Ground-space overlaps and the gap of a qubit chain with a matrix-product ground state

On an infinite chain with the states |0⟩, |1⟩, Ω has amplitudes ⋯A(s₁)A(s₂)⋯, where
A(0) = [[1,1], [0,2]]
A(1) = [[2,−1], [−2,0]]
In H = Σhᵢ, each h projects 3 adjacent sites on the kernel of their density matrix in Ω. Bound the bulk gap Δ.

All bounds are rounded outwards (lower ones down, upper ones up). Percentages come from the printed bounds.

The entries of A(s₁)A(s₂)A(s₃) give the 3-site states that occur in Ω:
(1,1): |000⟩ − 4|001⟩ + 2|011⟩ + 2|100⟩ + 4|101⟩ + 6|110⟩ + 16|111⟩
(1,2): 7|000⟩ − |001⟩ − 2|010⟩ + 2|100⟩ − 2|101⟩ + 2|110⟩ − 6|111⟩
(2,1): −8|001⟩ − 4|010⟩ − 8|011⟩ − 2|100⟩ − 4|110⟩ − 12|111⟩
(2,2): 8|000⟩ − 4|010⟩ + 4|011⟩ − 6|100⟩ + 2|101⟩ + 4|111⟩
They span 4 of 8 dimensions. Products of length 2 span all 2×2 matrices and 3 sites have exactly 4 zero-energy states. So on any longer stretch those differ only by their end indices, and Ω is the infinite chain's only one.

Lower bounds. Let εₘ be the least nonzero level of m consecutive terms with open ends. Terms more than 2 apart commute, so their products are ≥ 0, and ‖h‖ ≤ 1. Squaring the block and adding its translates, as Knabe did, then gives Δ ≥ (mεₘ − 2²)/(m − 2), which no length below makes positive. A semidefinite program also finds a γ for which H² − γH splits into positive m-term pieces and positive distant products, so Δ ≥ γ.
m | largest matrix | εₘ ≥ | unknowns in the program | γ | seconds
3 | 32 | 0.2325 | 78 | 0.0134 | 0.03
4 | 64 | 0.1487 | 406 | 0.0305 | 0.1
5 | 128 | 0.1078 | 1830 | 0.0430 | 2
6 | 256 | 0.0862 | 7750 | 0.0532 | 88
7 | 512 | 0.0744 | – | not run | 0.2
8 | 1024 | 0.0679 | – | not run | 1

The transfer map E(X) = ΣA(s)XA(s)ᵀ is [[5,−1,−1,2], [−4,2,2,2], [−4,2,2,2], [4,0,0,4]] on X₁₁,X₁₂,X₂₁,X₂₂. From x²(x − 5)(x − 8) = 0 its top eigenvalue is λ = 8, with left eigenvector L = [[4,−1], [−1,1]] and right R = [[2,−1], [−1,2]]. The next in modulus is 5, so the correlation length is 2.13.

Inner products of n-site ground states are entries of Eⁿ:
E²: [[41,−9,−9,14], [−28,12,12,8], [−28,12,12,8], [36,−4,−4,24]]
E³: [[333,−77,−77,102], [−204,76,76,24], [−204,76,76,24], [308,−52,−52,152]]
E⁴: [[2689,−641,−641,766], [−1532,508,508,−8], [−1532,508,508,−8], [2564,−516,−516,1016]]
E⁵: [[21637,−5253,−5253,5878], [−11756,3564,3564,−1064], [−11756,3564,3564,−1064], [21012,−4628,−4628,7128]]
They fix δ = ‖G_XY G_YZ − G_XYZ‖, where G projects on the zero-energy states of adjacent stretches X, Y, Z. Following Fannes, Nachtergaele and Werner, cover the chain by blocks XY of m terms, s = |X| = |Z| sites apart. Each is at least εₘ(1 − G), and those projectors add up to an operator with gap at least 1 − 2δ. Averaging over the s placements gives Δ ≥ (s/m)εₘ(1 − 2δ):
3+2+3 sites: δ ≤ 0.767, no bound
3+3+3 sites: δ ≤ 0.586, no bound
4+3+4 sites: δ ≤ 0.569, no bound
4+4+4 sites: δ ≤ 0.408, Δ ≥ (4/6)·0.0862·0.184 ≥ 0.0105
5+4+5 sites: δ ≤ 0.368, Δ ≥ (5/7)·0.0744·0.264 ≥ 0.0140
5+5+5 sites: δ ≤ 0.247, Δ ≥ (5/8)·0.0679·0.506 ≥ 0.0214
Nachtergaele's martingale method instead sorts an excitation by the leftmost site Z at which it leaves the ground space. If YZ has n sites and m terms, X is infinite and δ√n < 1, then Δ ≥ εₘ(1 − δ√n)²/m:
∞+4+1 sites: δ ≤ 0.279, δ√5 ≤ 0.624, Δ ≥ 0.2325·0.376²/3 ≥ 0.0109
∞+5+1 sites: δ ≤ 0.193, δ√6 ≤ 0.473, Δ ≥ 0.1487·0.527²/4 ≥ 0.0103
∞+6+1 sites: δ ≤ 0.132, δ√7 ≤ 0.35, Δ ≥ 0.1078·0.65²/5 ≥ 0.00910
∞+7+1 sites: δ ≤ 0.0878, δ√8 ≤ 0.249, Δ ≥ 0.0862·0.751²/6 ≥ 0.00810
∞+8+1 sites: δ ≤ 0.0577, δ√9 ≤ 0.174, Δ ≥ 0.0744·0.826²/7 ≥ 0.00725
∞+9+1 sites: δ ≤ 0.0374, δ√10 ≤ 0.119, Δ ≥ 0.0679·0.881²/8 ≥ 0.00658

One site has density matrix [[2,3], [3,14]]/16. A single mode Σₓe^(ikx)(Oₓ − ⟨O⟩)Ω is orthogonal to Ω, so Δ is at most its energy f/S, where f and S are the Fourier sums over all x of ⟨O₀†HOₓ⟩ and of the connected Cₓ = ⟨O₀†Oₓ⟩. Leaving out each O that repeats a bound:
O | ⟨O⟩ | C₀, C₁, C₂ | f | k | S | Δ ≤
|0⟩⟨0| | 1/8 | 7/64, 3/64, 9/256 | 0.136 + 0.0341 cos k + 0.00807 cos 2k | 0 | 25/64 | 0.457
|0⟩⟨1| | 3/16 | 215/256, 1/256, 1/1024 | 1.624 + 0.07820 cos k + 0.004643 cos 2k | π | 0.8332 | 1.87
|1⟩⟨0| | 3/16 | 23/256, 1/256, 1/1024 | 0.1635 − 0.02129 cos k + 0.001241 cos 2k | 0 | 79/768 | 1.40
Optimizing a plane wave of one tensor that replaces the A's on 1, 2, 3, 4, 5, 6 sites (4, 8, 16, 32, 64, 128 parameters, 0.1 s) gives Δ ≤ 0.0937, 0.0915, 0.0901, 0.0891, 0.0885, 0.0881 at k = 0.

So 0.0532 ≤ Δ ≤ 0.0881, a width of 40% of the upper bound. Overlapping blocks reach 24% of the upper bound, and the martingale method 12%.